A particle in a polyiamond of 35 triangles

·· ·· ▲A ▼B ▲C ·· ·· ·· ·· ··
·· ▲D ▼E ▲F ▼G ▲H ▼I ▲J ▼K ··
▲L ▼M ▲N ▼O ▲P ▼Q ▲R ▼S ▲T ··
·· ▲U ▼V ▲W ▼X ▲Y ▼Z ▲a ▼b ▲c
·· ·· ▲d ▼e ▲f ▼g ▲h ▼i ·· ··

These equilateral triangles of side 1 are joined along their common edges. Bound the lowest eigenvalue λ₁ of the continuum −∇² with hard walls. Then enclose the next levels.

Bounds are rounded outwards (lower ones down, upper ones up), and the tabulated levels μ are rounded down. Gaps and ratios come from the printed bounds.

The area is 35√3/4, so Faber–Krahn gives λ₁ ≥ 1.198. Along the three lattice directions, chord lengths ℓ are at most (5, 5, 4) in O, P, Q, R, X, Y and Z; (5, 4, 4) in F, G, H, N, V and W; (5, 5, 3) in a. Each chord costs at least π²/ℓ², |∇ψ|² is 2/3 of the three squared derivatives' sum, and no triangle, listed or not, has a smaller Σ1/ℓ² than the first, so λ₁ ≥ (2π²/3)(1/25 + 1/25 + 1/16) ≥ 0.9376.

Crouzeix–Raviart functions are linear on each triangle and match only at edge midpoints. Their lowest level μ obeys μu = 16u − 4s, where s sums u over the other edges of an edge's two triangles. By Collatz–Wielandt, the largest s/u for any positive u on the 43 inner edges bounds μ from below:

edge | u | s | s/u ≤
AB | 10 | 23 + 12 = 35 | 3.500
AE | 23 | 10 + 26 + 48 = 84 | 3.653
BC | 12 | 10 + 34 = 44 | 3.667
CG | 34 | 12 + 57 + 56 = 125 | 3.677
DE | 26 | 23 + 25 + 48 = 96 | 3.693
DM | 25 | 26 + 20 + 46 = 92 | 3.680
EF | 48 | 23 + 26 + 57 + 71 = 177 | 3.688
FG | 57 | 34 + 48 + 71 + 56 = 209 | 3.667
FO | 71 | 48 + 57 + 70 + 86 = 261 | 3.677
GH | 56 | 34 + 57 + 42 + 72 = 205 | 3.661
HI | 42 | 56 + 72 + 27 = 155 | 3.691
HQ | 72 | 56 + 42 + 88 + 79 = 265 | 3.681
IJ | 27 | 42 + 18 + 38 = 98 | 3.630
JK | 18 | 27 + 38 = 65 | 3.612
JS | 38 | 27 + 18 + 60 + 33 = 138 | 3.632
LM | 20 | 25 + 46 = 71 | 3.550
MN | 46 | 25 + 20 + 70 + 55 = 170 | 3.696
NO | 70 | 71 + 46 + 55 + 86 = 258 | 3.686
NV | 55 | 46 + 70 + 30 + 56 = 202 | 3.673
OP | 86 | 71 + 70 + 88 + 88 = 317 | 3.687
PQ | 88 | 72 + 86 + 88 + 79 = 325 | 3.694
PX | 88 | 86 + 88 + 73 + 78 = 325 | 3.694
QR | 79 | 72 + 88 + 60 + 72 = 292 | 3.697
RS | 60 | 38 + 79 + 72 + 33 = 222 | 3.700
RZ | 72 | 79 + 60 + 71 + 56 = 266 | 3.695
ST | 33 | 38 + 60 + 22 = 120 | 3.637
Tb | 22 | 33 + 33 + 15 = 81 | 3.682
UV | 30 | 55 + 56 = 111 | 3.700
VW | 56 | 55 + 30 + 73 + 48 = 206 | 3.679
WX | 73 | 88 + 56 + 48 + 78 = 270 | 3.699
We | 48 | 56 + 73 + 21 + 27 = 177 | 3.688
XY | 78 | 88 + 73 + 71 + 56 = 288 | 3.693
YZ | 71 | 72 + 78 + 56 + 56 = 262 | 3.691
Yg | 56 | 78 + 71 + 30 + 28 = 207 | 3.697
Za | 56 | 72 + 71 + 33 + 29 = 205 | 3.661
ab | 33 | 22 + 56 + 29 + 15 = 122 | 3.697
ai | 29 | 56 + 33 + 16 = 105 | 3.621
bc | 15 | 22 + 33 = 55 | 3.667
de | 21 | 48 + 27 = 75 | 3.572
ef | 27 | 48 + 21 + 30 = 99 | 3.667
fg | 30 | 56 + 27 + 28 = 111 | 3.700
gh | 28 | 56 + 30 + 16 = 102 | 3.643
hi | 16 | 29 + 28 = 57 | 3.563

So μ ≥ 16 − 4×37/10 = 6/5, from RS, UV and fg. Liu's bound 1/λ₁ ≤ 1/μ + (0.1893h)² allows for what such functions miss on triangles of side h. With h = 1 it gives λ₁ ≥ 1.150. From above, take a continuous piecewise linear ψ with these values on the lattice with h = 1/2, where dots lie on the wall:

             ·   ·   ·
           ·   3   3   ·
         ·   5   7   6   ·   ·   ·   ·   ·
       ·   5  10  12  11   8   6   2   ·
     ·   5  10  15  17  16  13   7   ·
   ·   2   7  14  19  20  18  13   7   ·
 ·   ·   ·   9  16  20  20  17  11   5   ·
       ·   3   9  15  18  17  13   7   2   ·
     ·   ·   ·   8  12  13  11   6   ·   ·   ·
           ·   2   5   7   6   4   ·
         ·   ·   ·   ·   ·   ·   ·

With Σψ² = 6673 and Σψψ′ = 18193 over neighbouring pairs, λ₁ ≤ 32(20019 − 18193)/(20019 + 18193) ≤ 1.530. On finer meshes, the same two methods give:

h | edges | μ | lower | upper | gap/upper | time
1/2 | 191 | 1.370 | 1.353 | 1.520 | 11% | 9 ms
1/4 | 802 | 1.4088 | 1.404 | 1.463 | 4.0% | 20 ms
1/8 | 3284 | 1.4234 | 1.422 | 1.444 | 1.5% | 40 ms
1/16 | 13288 | 1.4291 | 1.4288 | 1.4371 | 0.58% | 1.0 s (also bounding λ₂ to λ₉)

The finest mesh also proves λ₂ ≥ ρ = 3.12. For a normalized trial state u of energy Λ < ρ and a field σ with div σ = −Λu, let η² = ∫|σ − ∇u|². Lehmann–Goerisch gives 1/λ₁ ≤ 1/Λ + ρη²/(Λ²(ρ − Λ)).

degree | triangles | η² | lower | upper Λ | gap/upper | time
2 | 140 | 0.015 | 1.416 | 1.444 | 1.9% | 20 ms
4 | 140 | 0.00363 | 1.4284 | 1.43518 | 0.47% | 20 ms
2 | 240, graded | 0.0021 | 1.4309 | 1.4348 | 0.27% | 20 ms
4 | 340, graded | 1.7×10⁻⁵ | 1.432888 | 1.4329201 | 0.0022% | 40 ms

With λ₆ ≥ 7.59 and five trial states of degree 4, the matrix form of the same bound gives:

level | Liu, h = 1/16 | lower | upper | upper over λ₁'s
2 | 3.123 | 3.12992 | 3.12999 | 2.18
3 | 3.964 | 3.97925 | 3.97949 | 2.78
4 | 5.576 | 5.58690 | 5.58701 | 3.90
5 | 6.328 | 6.3534 | 6.3546 | 4.43